Bounds on the charge dispersion of a superconducting island with Josephson energy −20 cos φ − 1.6 cos 2φ − 5 cos 3φ − 6 cos 4φ

A superconducting island has H = 4(n − g)² + V in units of its charging energy e²/2C, with V = −20 cos φ − 1.6 cos 2φ − 5 cos 3φ − 6 cos 4φ. The phase φ has period 2π, and n = −i d/dφ counts Cooper pairs, with no cut-off. The offset charge is g. Bound the charge dispersion, Δ, which is the ground energy at g = ½ minus that at g = 0.

Bounds, including derived ones, are rounded outwards (lower ones down, upper ones up). The relative width of Δ's interval comes from the printed numbers.

Gauging g away makes ψ periodic at g = 0 and antiperiodic at g = ½. Let E₀ be the lowest periodic level, and E₊ and E₋ the lowest even and odd antiperiodic ones, so that Δ = min(E₊, E₋) − E₀. In z = cos φ, V = −48z⁴ − 20z³ + 44.8z² − 5z − 4.4. Each of these states has the sign of a known function G, so μₜ = ∫zᵗ Gψ dφ are moments of a positive measure (Handy and Bessis). Write (H − E)Gh = GR, with primes for d/dz. Then ∫GRψ = 0 for h = zᵗ is their recursion, and their Hankel minors are nonnegative.
For E₀, with G = 1 and μ₀ = 1:
  R = (4z² − 4)h″ + 4zh′ + (−48z⁴ − 20z³ + 44.8z² − 5z − 4.4 − E)h
  −48μₜ₊₄ − 20μₜ₊₃ + 44.8μₜ₊₂ − 5μₜ₊₁ + [0.4(10t² − 11) − E]μₜ − 4t(t − 1)μₜ₋₂ = 0
  μ₄ = (−22 − 5E − 25μ₁ + 224μ₂ − 100μ₃)/240
  μ₅ = (110 + 25E + 101μ₁ − 60Eμ₁ − 1420μ₂ + 3188μ₃)/2880
  μ₆ = (−46334 − 3985E − 19325μ₁ + 1500Eμ₁ + 227788μ₂ − 3600Eμ₂ − 164900μ₃)/172800
  μ₂μ₄ − μ₃² = (−22μ₂ − 5Eμ₂ − 25μ₁μ₂ + 224μ₂² − 100μ₂μ₃ − 240μ₃²)/240 ≥ 0
For E₊, with G = cos(φ/2) and μ₀ = 1:
  R = (4z² − 4)h″ + (8z − 4)h′ + (−48z⁴ − 20z³ + 44.8z² − 5z − 3.4 − E)h
  −48μₜ₊₄ − 20μₜ₊₃ + 44.8μₜ₊₂ − 5μₜ₊₁ + [0.2(20t² + 20t − 17) − E]μₜ − 4tμₜ₋₁ − 4t(t − 1)μₜ₋₂ = 0
  μ₄ = (−17 − 5E − 25μ₁ + 224μ₂ − 100μ₃)/240
  μ₅ = (−155 + 25E + 401μ₁ − 60Eμ₁ − 1420μ₂ + 3188μ₃)/2880
  μ₆ = (−36349 − 3985E − 55625μ₁ + 1500Eμ₁ + 260188μ₂ − 3600Eμ₂ − 164900μ₃)/172800
  μ₂μ₄ − μ₃² = (−17μ₂ − 5Eμ₂ − 25μ₁μ₂ + 224μ₂² − 100μ₂μ₃ − 240μ₃²)/240 ≥ 0
For E₋, with G = sin(φ/2) and μ₀ = 1:
  R = (4z² − 4)h″ + (8z + 4)h′ + (−48z⁴ − 20z³ + 44.8z² − 5z − 3.4 − E)h
  −48μₜ₊₄ − 20μₜ₊₃ + 44.8μₜ₊₂ − 5μₜ₊₁ + [0.2(20t² + 20t − 17) − E]μₜ + 4tμₜ₋₁ − 4t(t − 1)μₜ₋₂ = 0
  μ₄ = (−17 − 5E − 25μ₁ + 224μ₂ − 100μ₃)/240
  μ₅ = (325 + 25E + 401μ₁ − 60Eμ₁ − 1420μ₂ + 3188μ₃)/2880
  μ₆ = (−48349 − 3985E + 1975μ₁ + 1500Eμ₁ + 260188μ₂ − 3600Eμ₂ − 164900μ₃)/172800
  μ₂μ₄ − μ₃² = (−17μ₂ − 5Eμ₂ − 25μ₁μ₂ + 224μ₂² − 100μ₂μ₃ − 240μ₃²)/240 ≥ 0

An h with R > 0 contradicts this, and so excludes E. For G = 1 and E = −16.8,
  h = −z⁶ + 0.5z⁴ − 0.6z³ − 0.2z² − 0.6z + 0.09
  h′ = −6z⁵ + 2z³ − 1.8z² − 0.4z − 0.6
  h″ = −30z⁴ + 6z² − 3.6z − 0.4
  R = 48z¹⁰ + 20z⁹ − 68.8z⁸ + 23.8z⁷ − 112.4z⁶ + 3.42z⁵ + 159.92z⁴ − 56.72z³ − 22.648z² + 4.11z + 2.716
R is positive for −1 < z < 1, with minimum 0.074 at z ≈ 0.930. Here h changes sign at z ≈ 0.141. Kept only where h < 0, so that hR < 0, the test function is a trial state of energy below E, so E₀ < −16.8.
For G = cos(φ/2) and E = −20,
  h = z⁴ − 0.4z² + 0.1z + 0.43
  h′ = 4z³ − 0.8z + 0.1
  h″ = 12z² − 0.8
  R = −48z⁸ − 20z⁷ + 64z⁶ − 1.8z⁵ + 56.04z⁴ − 18.12z³ − 45.476z² + 3.51z + 9.938
R is positive for −1 < z < 1. As h > 0 too, the local energy E + R/h exceeds E, and E₊ > −20 (Barta).
The table has the best bounds found as more moments are used, each with an exactly checked h. Diagonalization guides the search for E.

moments up to | E₀ | E₊ | E₋ | Δ | seconds
z⁴ | [−32.7, 19.7] | [−31.7, 20.7] | [−31.8, 20.7] | ≤ 53.4 | 0.1
z⁶ | [−25.3, −1.1] | [−23.8, −3.4] | [−16.8, 6.5] | ≤ 21.9 | 0.1
z⁸ | [−20.3, −13.0] | [−19.6, −14.5] | [−4.4, 4.6] | ≤ 5.8 | 0.1
z¹⁰ | [−18.4, −17.0] | [−18.10, −17.29] | [0.03, 1.45] | ≤ 1.11 | 0.2
z¹² | [−17.83, −17.65] | [−17.788, −17.68] | [0.83, 1.11] | ≤ 0.15 | 0.2
z¹⁶ | [−17.7420, −17.7402] | [−17.74143, −17.74054] | [0.9906, 0.9934] | ≤ 0.00146 | 0.3
z²⁰ | [−17.7411091, −17.7411005] | [−17.7410083, −17.7410042] | [0.992111, 0.992125] | [0.0000922, 0.0001049] | 0.5
z²⁴ | [−17.741104823, −17.741104797] | [−17.741006300, −17.741006288] | [0.992118130, 0.992118169] | [0.000098497, 0.000098535] | 0.7

The last interval for Δ has a width of 3.9×10⁻⁴ times its midpoint. At g = ½ the ground state is even about φ = 0 in this gauge, and the first excitation energy lies in [18.733124418, 18.733124469].

The same method gives Δ as the capacitance is scaled, with V and the unit of energy kept. The factors 2 and 3 were not tried, as diagonalization gives too small a Δ there.

factor | Δ
0.5 | [0.0111061, 0.0111080]
1 | [0.000098497, 0.000098535]